Building the Kantorovich potential of four electrons on 8 sites of a simple cubic lattice

A finite lattice model has four electrons, at most one per site. The sites are A (1,1,0), B (1,2,0), C (1,0,1), D (1,1,1), E (0,2,1), F (1,2,1), G (1,1,2), H (1,2,2). The Coulomb pair energy 100/r is rounded to w = 100, 71, 58, 50, 45 at squared distances r² = 1, 2, 3, 4, 5. The mean occupations are ρ = A 0.4, B 0.4, C 0.4, D 0.8, E 0.4, F 0.8, G 0.4, H 0.4. A plan is a mixture of configurations (lists of occupied sites) with these means, and V is the least mean repulsion of any plan. No quantum state with these occupations has less.

The pair energies are
    B  C   D  E   F   G   H
A 100 71 100 58  71  50  45
B     45  71 71 100  45  50
C        100 45  50  71  45
D            71 100 100  71
E               100  58  71
F                    71 100
G                       100

Given any potential u on the sites, call a configuration's repulsion minus its sum of u its net energy. If c is the lowest of the 70 net energies, averaging gives V ≥ c + Σ u_i ρ_i. Start from the potential of ρ less the one unit of charge nearest the site (its own first), rounded: u = A 206, B 201, C 171, D 265, E 198, F 257, G 206, H 201. The lowest is BDEH, with c = 405 − 201 − 265 − 198 − 201 = −460, so V ≥ −460 + 890.8 = 430.8.

If every lowest configuration has at most k electrons in a set S, but ρ(S) > k, raising u on S by δ gains δ(ρ(S) − k), until a fuller configuration ties. Each step scans many sets for an S with a large gain. It lists the configurations that are lowest, then one that ties with them soonest and its present net energy.
1. S = DF has ρ = 1.6 but gets 1 from BDEH. ADFG has 2 there, at 492 − 206 − 265 − 257 − 206 = −442, so δ = 18. Now u = (206, 201, 171, 283, 198, 275, 206, 201), c = −478, V ≥ 441.6.
2. S = ABCDEF has ρ = 3.2 but gets 3 from ADFG, ADFH, BDEH, BDFG. BCDF has 4 there, at 466 − 201 − 171 − 283 − 275 = −464, so δ = 14. Now u = (220, 215, 185, 297, 212, 289, 206, 201), c = −520, V ≥ 444.4.
3. S = CGH has ρ = 1.2 but gets 1 from ADFG, ADFH, BCDF, BDEH, BDFG. ACFG has 2 there, at 384 − 220 − 185 − 289 − 206 = −516, so δ = 4. Now u = (220, 215, 189, 297, 212, 289, 210, 205), c = −524, V ≥ 445.2.
4. S = CDEFGH has ρ = 3.2 but gets 3 from ACFG, ADFG, ADFH, BCDF, BCDH, BDEH, BDFG. CDEF has 4 there, at 466 − 189 − 297 − 212 − 289 = −521, so δ = 3. Now u = (220, 215, 192, 300, 215, 292, 213, 208), c = −533, V ≥ 445.8.

The lowest configurations can now be mixed into ρ, and such a plan attains the bound:
probability | configuration | repulsion | sum of u
0.2 | ACFG | 71 + 71 + 50 + 50 + 71 + 71 = 384 | 917
0.2 | ADFH | 100 + 71 + 45 + 100 + 71 + 100 = 487 | 1020
0.2 | BDEH | 71 + 71 + 50 + 71 + 71 + 71 = 405 | 938
0.2 | BDFG | 71 + 100 + 45 + 100 + 100 + 71 = 487 | 1020
0.2 | CDEF | 100 + 45 + 50 + 71 + 100 + 100 = 466 | 999
Hence V = 0.2·384 + 0.2·487 + 0.2·405 + 0.2·487 + 0.2·466 = 445.8, which is 87.8 below the mean field, Σ_{i<j} w_ij ρ_i ρ_j = 533.6. Relative to that 87.8, the gap was 17% initially, 4.8% after step 1, 1.6% after step 2 and 0.68% after step 3.

An error in the potential leaves the bound valid, at this price:
change | a lowest configuration | change in c | change in Σ u_i ρ_i | loss
u_D + 5 | ADFG | −5 | 4 | 1
u_D − 5 | ACFG | 0 | −4 | 4
u_A + 5 | ACFG | −5 | 2 | 3
u_A − 5 | BCDF | 0 | −2 | 2
u_C + 5 | ACFG | −5 | 2 | 3
u_C − 5 | ADFG | 0 | −2 | 2
u_G + 5 | ACFG | −5 | 2 | 3
u_G − 5 | ADFH | 0 | −2 | 2